Weighted clusters for the spin-1 bilinear-biquadratic model on the stacked breathing kagome lattice, J = (1, 0.5, 0.2), b = −1

Spins 1 sit on the infinite stacked breathing kagome lattice (identical layers directly above each other). Its 3D cell has three sites (A1 to A3), and A2(1,−1,0) is A2 shifted by (1,−1,0) cells. Each cell's nine bonds form three symmetry classes:
class 1, J₁ = 1: A1–A2, A1–A3, A2–A3 (in a layer, making triangles)
class 2, J₂ = 0.5: A1–A2(1,−1,0), A1–A3(0,−1,0), A2–A3(−1,0,0) (in a layer, making triangles)
class 3, J₃ = 0.2: A1–A1(0,0,1), A2–A2(0,0,1), A3–A3(0,0,1) (between layers, making chains)
H = Σ J [Sᵢ·Sⱼ + b (Sᵢ·Sⱼ)²] counts each bond once, with b = −1 and ħ = 1. Bound the ground-state energy per site, e.

Bounds are rounded outwards (lower ones down, upper ones up). Gaps and percentages come from the printed numbers.

Let c₁, c₂, c₃ be the means of ⟨S·S⟩ over each class and q₁, q₂, q₃ those of ⟨(S·S)²⟩ over each class. Then e = c₁ + 0.5 c₂ + 0.2 c₃ − q₁ − 0.5 q₂ − 0.2 q₃. One bond has S·S = −2, −1, 1 at total spin 0, 1, 2, with levels −6, −2, 0 in class 1; −3, −1, 0 in class 2; −1.2, −0.4, 0 in class 3. Term by term, e ≥ −6 − 3 − 1.2 = −10.2000.

Any state bounds e from above. These repeat a unit along the given cell vectors, perhaps with commuting or disjoint gates on top, so that interval arithmetic can evaluate them on the infinite lattice.
optimized unit | repeated by | e ≤
six unentangled spins | (1,0,0) (0,1,0) (0,0,2) | −3.7861
two 9-site clusters | (1,0,2) (1,−1,−2) (0,1,−2) | −4.5412
two 9-site and one 6-site cluster joined by eight 3-site gates | (1,0,2) (1,0,−2) (1,−2,0) | −4.6297

For Anderson's cluster bound, spread one cell's total couplings, 3 for c₁, 1.5 for c₂, 0.6 for c₃, −3 for q₁, −1.5 for q₂ and −0.6 for q₃, over the matching terms in a cluster, to make an operator W. Averaged over its symmetry copies, ⟨W⟩ = 3e in the ground state, so e ≥ λ/3 for its lowest eigenvalue λ. The weights can be tuned, and other terms added with weights that cancel over equivalent places, since neither changes that average. These are four of 28 clusters tried with tuned weights, each the best trade-off of bound and simplicity in its size range, except III, picked as a weaker contrast:
I, A1 with its six neighbours: A1, A2, A3, A3(0,−1,0), A2(1,−1,0), A1(0,0,1), A1(0,0,−1)
II, A1 with its six neighbours and one further site: A1, A2, A3, A2(1,−1,0), A3(0,−1,0), A1(0,0,1), A1(0,0,−1), A2(0,−1,0)
III, a square with four of its 14 neighbours: A1, A2, A2(0,0,1), A1(0,0,1), A1(−1,1,0), A2(1,−1,0), A1(−1,1,1), A2(1,−1,1)
IV, A1 with its six neighbours and three further sites: A1, A2, A3, A2(1,−1,0), A3(0,−1,0), A1(0,0,1), A1(0,0,−1), A2(0,−1,0), A2(0,0,1), A2(0,0,−1)

The table has certified lower bounds on e, with the number of free weights in brackets. The gap is from a row's best bound to the best trial state's energy, relative to 2.3630, that state's depth below the infinite-temperature energy −34/15.
cluster | sites | bonds by class | equal weights | tuned weights | added pair terms | added four-site terms | gap | seconds
I | 7 | 3+3+2 | −5.4813 | −4.9712 (4) | none free | none free | 14% | 0.5
II | 8 | 4+3+2 | −5.7248 | −4.9601 (10) | −4.9430 (22) | −4.9354 (56) | 13% | 15
III | 8 | 2+4+4 | −7.5461 | −7.2575 (2) | none free | none free | 111% | 0.6
IV | 10 | 6+3+4 | −6.3070 | −4.9525 (14) | −4.9243 (34) | not run | 12% | 49
On IV, tuned weights close 81% of the gap from −6.3070 and added pair terms 1.7%. The 7 sites of I beat the 8 of III by 2.2863.

Number the sites of II from 1 to 8. Each row's terms share its weight evenly.
for | terms | equal weight | mean in a ground state of that W | tuned weight
c₁ | 1–2 | 0.75 | −0.117 | 0.7
c₁ | 1–3 | 0.75 | −0.117 | 0.7
c₁ | 2–3 | 0.75 | −1.760 | 1.98
c₁ | 5–8 | 0.75 | −1.903 | −0.38
c₂ | 1–4 | 0.5 | −1.288 | 0.3
c₂ | 1–5 | 0.5 | −0.045 | 0.45
c₂ | 4–5 | 0.5 | −0.298 | 0.75
c₃ | 1–6, 1–7 | 0.6 | −0.924 | 0.6
q₁ | 1–2 | −0.75 | 1.826 | −1.66
q₁ | 1–3 | −0.75 | 1.826 | −1.66
q₁ | 2–3 | −0.75 | 3.760 | 0.74
q₁ | 5–8 | −0.75 | 3.853 | −0.42
q₂ | 1–4 | −0.5 | 2.883 | −0.93
q₂ | 1–5 | −0.5 | 1.523 | −0.95
q₂ | 4–5 | −0.5 | 1.751 | 0.38
q₃ | 1–6, 1–7 | −0.6 | 2.256 | −0.6
Equal weights let q₁ be 1.826 on 1–3 but 3.853 on the equivalent 5–8. Tuning gives these two terms the weights −1.7 and −0.42, and both means become 2.545 in a mixture of the tuned W's lowest states. For total Sᶻ = 0, 1, 2, 3, 4, W's lowest levels are −14.8826, −14.8826, −14.8826, −14.8767, −14.8648, and no other sector goes below the least of them. With these rounded weights, interval Cholesky factorization proves W ≥ −14.8826, so e ≥ −4.9609. The table's −4.9601 comes from a separate certificate, with the weights tuned to seven decimals.

That optimum still tells apart operators that the lattice makes equivalent. Added terms equalize the set below, the best of up to four tried, using two of the twelve further free weights.
added terms | mean beforehand | weight
(S·S)² on 1–8 | 1.601 | −0.248
(S·S)² on 2–5 | 1.902 | 0.069
(S·S)² on 3–4 | 1.991 | 0.179
The 16 earlier weights are now 0.747, 0.487, 1.913, −0.147, 0.293, 0.558, 0.649, 0.6, −1.652, −1.887, 0.726, −0.187, −1.022, −0.819, 0.341, −0.6. With this rounding, W ≥ −14.8347, so e ≥ −4.9449, a gain of 0.016. The table's −4.9430 comes from a separate certificate, with all 22 free weights tuned to seven decimals.

The best lower bound is the table's entry for IV with added pair terms, whose certificate isn't printed. So −4.9243 ≤ e ≤ −4.6297, which is 0.8436 to 1.1382 below the unentangled state's −3.7861. Diagonalizing 12 sites with periods (1,0,1) (1,−1,−1) (0,1,−2) gives an uncertified −4.8117.
uncertified mean | optimum of cluster IV | best trial state | difference × coefficient in e
c₁ | −0.6445 | −0.6161 | 0.0284
c₂ | −0.4814 | −0.3128 | 0.0843
c₃ | −0.3182 | −0.0220 | 0.0592
q₁ | 2.5214 | 2.5332 | −0.0118
q₂ | 2.2035 | 1.9841 | 0.1097
q₃ | 1.7614 | 1.6382 | 0.0246
The last column adds up to 0.2944, which differs from cluster IV's gap of 0.2946 owing to rounding.

Retuning cluster II, without added terms, at other values of b gives these bounds, beside some of its uncertified means:
b | e ≥ | q₁ | q₂ | q₃
−1.75 | −7.9871 | 2.58 | 2.22 | 1.81
−1.5 | −6.9751 | 2.58 | 2.21 | 1.80
−1.25 | −5.9654 | 2.57 | 2.21 | 1.79
−0.75 | −3.9632 | 2.50 | 2.20 | 1.79
−0.5 | −2.9833 | 2.41 | 2.17 | 1.85
0 | −1.3138 | 1.39 | 1.66 | 1.89
Used as a trial state at another b, the original ground state has energy e + (q₁ + 0.5 q₂ + 0.2 q₃)(b + 1), which can't be below that row's bound. Since e ≤ −4.6297, b = 0 gives q₁ + 0.5 q₂ + 0.2 q₃ ≥ (−1.3138 + 4.6297)/1 ≥ 3.315 and b = −1.75 gives q₁ + 0.5 q₂ + 0.2 q₃ ≤ (−7.9871 + 4.6297)/(−0.75) ≤ 4.477.